A ladder of bounds on the lowest ¹Σ⁺, ³Σ⁺ and ³Π levels of BHeH⁶⁺ (line, R = 1.5 bohr)

Two electrons move in the continuum around fixed nuclei: B, H and He lie on a line in that order, with spacing R, where R = 1.5. In atomic units Ĥ = h₁ + h₂ + 1/r₁₂, with h = −∇²/2 − 5/r_B − 1/r_H − 2/r_He. Energies omit the nuclear repulsion, 2/1.5 + 5/1.5 + 10/3 = 8. The point group is C∞v, of whose rotations about the z axis only multiples of 45° are used to sort the states. In each of the sectors ¹Σ⁺ (totally symmetric), ³Σ⁺ and ³Π (transforming like x), the levels are E₀ ≤ E₁ ≤ …, with each multiplet counted once. Enclose E₀.

Bounds are rounded outwards (lower ones and ρ down, upper ones up). Percentage gaps come from the printed numbers.

The simplest bound unites the centres. With the hydrogen-like g_A = −∇²/2 − 8/r_A, h = (5/8)g_B + (1/8)g_H + (1/4)g_He, so dropping the repulsion and filling each g's shells gives at least −64 for singlets (1s²) and −40 for triplets (1s 2s). The states of h below −1.98 are counted by the eigenvalues above 1 of its Birman–Schwinger kernel. Expanding that in 1518 Sturmians, with a bound on the rest, shows that eigenvalue number 19 is at most 0.955, so there are only 18: 8×σ + 4×π + δ. Gaussian orbitals |i⟩ approximate those, and 7×σ + 3×π + δ more allow for correlation. Bounds on their residuals prove h ≥ Σ eᵢ|i⟩⟨i| − 1.98(1 − P), where P projects on all 33. These are the main ones used below, with their radius about the centre of charge, their mean inverse distance from each kind of centre (which shows where they sit) and their e:

orbital | √⟨r²⟩ | ⟨1/r_B⟩ | ⟨1/r_H⟩ | ⟨1/r_He⟩ | e
1σ | 0.995 | 5.00 | 0.67 | 0.33 | −13.836
2σ | 1.02 | 1.02 | 1.32 | 0.58 | −5.140
1π | 1.35 | 1.26 | 0.64 | 0.34 | −4.407
3σ | 1.95 | 0.53 | 0.75 | 1.77 | −4.360
4σ | 1.8 | 1.29 | 0.48 | 0.28 | −4.153
5σ | 1.6 | 0.79 | 1.14 | 0.89 | −3.150
2π | 1.8 | 0.59 | 0.72 | 0.53 | −2.916
3π | 2.6 | 0.60 | 0.43 | 0.28 | −2.288
4π | 2.5 | 0.48 | 0.51 | 0.59 | −2.153

¹Σ⁺ has 15·16/2 (σ⊗σ) + 7·8/2 (π⊗π) + 2·3/2 (δ⊗δ) = 151 configurations. ³Σ⁺ has 15·14/2 (σ⊗σ) + 7·6/2 (π⊗π) + 2·1/2 (δ⊗δ) = 127 configurations. ³Π has 15·7 (σ⊗π) + 7·2 (π⊗δ) = 119 configurations. Without repulsion a configuration has its bare energy, the sum of its e. A state with an electron outside P is only known to lie above −13.836 − 1.98 = −15.816, a ceiling on every bound from these orbitals. Bazley's projection restores part of the repulsion: by Cauchy–Schwarz, 1/r₁₂ is at least the operator that is (Q r₁₂ Q)⁻¹ on a set Q of configurations and 0 elsewhere, so that replacement lowers every level.

Alone in Q, a configuration is lifted by 1/⟨r₁₂⟩, which is less than its true ⟨1/r₁₂⟩, while the others stay at their bare energies. The lowest few are:

sector | configuration | bare | ⟨r₁₂⟩ | bare + 1/⟨r₁₂⟩ | ⟨1/r₁₂⟩
¹Σ⁺ | (1σ)² | −13.836 − 13.836 = −27.672 | 0.4377 | −25.39 | 3.12
¹Σ⁺ | 1σ 2σ | −13.836 − 5.140 = −18.976 | 1.355 | −18.24 | 1.02
¹Σ⁺ | 1σ 3σ | −13.836 − 4.360 = −18.196 | 2.621 | −17.81 | 0.527
¹Σ⁺ | 1σ 4σ | −13.836 − 4.153 = −17.989 | 1.119 | −17.10 | 1.25
³Σ⁺ | 1σ 2σ | −13.836 − 5.140 = −18.976 | 1.382 | −18.25 | 0.894
³Σ⁺ | 1σ 3σ | −13.836 − 4.360 = −18.196 | 2.630 | −17.82 | 0.486
³Σ⁺ | 1σ 4σ | −13.836 − 4.153 = −17.989 | 1.152 | −17.12 | 1.04
³Σ⁺ | 1σ 5σ | −13.836 − 3.150 = −16.986 | 1.927 | −16.47 | 0.714
³Π | 1σ 1π | −13.836 − 4.407 = −18.243 | 1.065 | −17.30 | 1.14
³Π | 1σ 2π | −13.836 − 2.916 = −16.752 | 2.134 | −16.28 | 0.572
³Π | 1σ 3π | −13.836 − 2.288 = −16.124 | 2.188 | −15.67 | 0.575
³Π | 1σ 4π | −13.836 − 2.153 = −15.989 | 2.774 | −15.63 | 0.465

With Q made of all configurations of the lowest orbitals (35 s in all), each sector's first two levels are bounded as follows:

orbitals | size of Q in ¹Σ⁺ | E₀ ≥ | E₁ ≥ | size of Q in ³Σ⁺ | E₀ ≥ | E₁ ≥ | size of Q in ³Π | E₀ ≥ | E₁ ≥
1 | 1 | −25.388 | −18.976 | 0 | −18.976 | −18.196 | 0 | −18.243 | −16.752
2 | 3 | −25.370 | −18.228 | 1 | −18.253 | −18.196 | 0 | −18.243 | −16.752
4 | 4 | −25.365 | −18.227 | 1 | −18.253 | −18.196 | 2 | −17.304 | −16.752
5 | 7 | −25.358 | −18.223 | 3 | −18.247 | −17.989 | 3 | −17.303 | −16.752
7 | 16 | −25.308 | −18.215 | 10 | −18.239 | −17.707 | 5 | −17.298 | −16.752
12 | 25 | −25.300 | −18.207 | 16 | −18.232 | −17.702 | 14 | −17.286 | −16.263
18 | 47 | −25.288 | −18.206 | 34 | −18.230 | −17.699 | 36 | −17.262 | −16.249
25 | 84 | −25.244 | −18.193 | 66 | −18.220 | −17.686 | 65 | −17.224 | −16.238
33 | 151 | −24.908 | −18.172 | 127 | −18.208 | −17.672 | 119 | −17.191 | −16.223

For a normalized ψ of K symmetrized correlated Gaussians, λ = ⟨Ĥ⟩ is an upper bound and r = (Ĥ − λ)ψ is the residual. If λ < ρ ≤ E₁, then (Ĥ − E₀)(Ĥ − ρ) ≥ 0, which gives Temple's E₀ ≥ λ − ‖r‖²/(ρ − λ). Even with half its kinetic energy, h is certified to stay above −30. So with T the electrons' kinetic energy and any s > 0, Ĥ + c ≥ (T + s)/2 for c = 60 + s/2. Dividing the product by Ĥ + c discounts the residual's short wavelengths, and gives the weighted bound E₀ ≥ λ − μ(ρ + c)/(ρ − λ) for a certified μ ≥ 2⟨r|(T + s)⁻¹|r⟩. Both norms are rounded up far enough to cover the rounding of λ.

¹Σ⁺ has ρ = −18.172, s = 20 and c = 70:

K | λ | ‖r‖² | μ | Temple's bound | weighted bound | seconds
2 | −24.175 | 299 | 1.10 | −74.0 | −33.673 | 0.2
4 | −24.569 | 207 | 0.293 | −57.0 | −26.943 | 0.3
8 | −24.689 | 97.8 | 0.0332 | −39.7 | −24.954 | 0.5
16 | −24.7011 | 35.4 | 0.00265 | −30.13 | −24.7222 | 1.2
32 | −24.70233 | 11.3 | 0.000224 | −26.44 | −24.70411 | 2.7
64 | −24.7024145 | 4.00 | 1.01×10⁻⁵ | −25.315 | −24.7024947 | 6.2
128 | −24.7024179 | 2.95 | 1.43×10⁻⁶ | −25.155 | −24.7024293 | 16

In the last row ρ − λ = 6.5304179, so the weighted bound subtracts 1.43×10⁻⁶·51.828/6.5304179 ≤ 0.0000114.

³Σ⁺ has ρ = −17.672, s = 20 and c = 70:

K | λ | ‖r‖² | μ | Temple's bound | weighted bound | seconds
4 | −17.936 | 86.7 | 0.105 | −346.4 | −38.749 | 0.2
8 | −18.073 | 98.4 | 0.148 | −263.5 | −37.387 | 0.4
16 | −18.168 | 63.3 | 0.0577 | −145.8 | −24.256 | 1.0
32 | −18.197 | 28.9 | 0.00974 | −73.3 | −19.168 | 2.2
64 | −18.2020 | 12.0 | 0.000955 | −40.9 | −18.2963 | 5.6
128 | −18.20245 | 4.61 | 7.25×10⁻⁵ | −26.90 | −18.20961 | 15
256 | −18.20248 | 2.69 | 1.32×10⁻⁵ | −23.28 | −18.20379 | 48

In the last row ρ − λ = 0.53048, so the weighted bound subtracts 1.32×10⁻⁵·52.328/0.53048 ≤ 0.00131.

³Π has ρ = −16.223, s = 20 and c = 70 (its Gaussians also reach ³Φ, which Bazley's bound puts above −15.816):

K | λ | ‖r‖² | μ | Temple's bound | weighted bound | seconds
4 | −17.035 | 128 | 0.231 | −174.7 | −32.334 | 0.3
8 | −17.152 | 71.8 | 0.0410 | −94.5 | −19.526 | 0.7
16 | −17.174 | 32.6 | 0.00836 | −51.5 | −17.647 | 1.6
32 | −17.1792 | 14.2 | 0.00121 | −32.1 | −17.2473 | 3.5
64 | −17.17972 | 6.34 | 0.000176 | −23.81 | −17.18962 | 8.2
128 | −17.17979 | 3.54 | 4.26×10⁻⁵ | −20.88 | −17.18219 | 23
256 | −17.179808 | 2.77 | 9.97×10⁻⁶ | −20.08 | −17.180369 | 80

In the last row ρ − λ = 0.956808, so the weighted bound subtracts 9.97×10⁻⁶·53.777/0.956808 ≤ 0.000561.

Here are the lower bounds together. In brackets is each one's gap to the best upper bound, relative to the ionization energy (the ion's ground energy, from a separate trial function, less this level's upper bound: −13.835 + 24.702 = 10.867 for ¹Σ⁺, −13.835 + 18.202 = 4.367 for ³Σ⁺, −13.835 + 17.179 = 3.344 for ³Π).

method | ¹Σ⁺ | ³Σ⁺ | ³Π
united centres | −64 (362%) | −40 (499%) | −40 (682%)
bare | −27.672 (27%) | −18.976 (18%) | −18.243 (32%)
Bazley, one configuration | −25.388 (6.3%) | −18.253 (1.2%) | −17.305 (3.7%)
Bazley, 33 orbitals | −24.908 (1.9%) | −18.208 (0.13%) | −17.191 (0.33%)
Temple | −25.155 (4.2%) | −23.28 (116%) | −20.08 (87%)
weighted | −24.7024293 (0.00010%) | −18.20379 (0.030%) | −17.180369 (0.017%)
E₀ ∈ | [−24.7024293, −24.7024179] | [−18.20379, −18.20248] | [−17.180369, −17.179808]

³Σ⁺ − ¹Σ⁺ is in [6.4986279, 6.4999493], and the first row whose bound on ³Σ⁺ proves that order is "bare". ³Π − ¹Σ⁺ is in [7.5220489, 7.5226213], and the first row whose bound on ³Π proves that order is "bare". Adding 8 for the centres puts ¹Σ⁺ above −16.703, at least 5.269 above separated ground-state B³⁺ + He²⁺ + H⁺ (at most −(5 − 5/16)² ≤ −21.972, by a screened 1s² trial function). Adding 8 for the centres puts ³Σ⁺ above −10.204, at least 4.296 above separated ground-state B⁴⁺ + He⁺ + H⁺ (−25/2 − 2 = −14.5). The lowest triplet is ³Σ⁺, as the same methods give ³Π ≥ −17.180369 and at least −15.816 in every other sector. The last trial functions have these means, which are not bounds (Σ runs over the electrons, and equivalent centres are averaged):

state | kinetic energy | r₁₂ | 1/r₁₂ | Σ1/r_B | Σ1/r_H | Σ1/r_He
¹Σ⁺ | 22.016 | 0.483 | 2.813 | 9.371 | 1.340 | 0.668
³Σ⁺ | 14.188 | 1.95 | 0.637 | 5.684 | 1.926 | 1.341
³Π | 14.688 | 1.24 | 0.981 | 6.034 | 1.313 | 0.684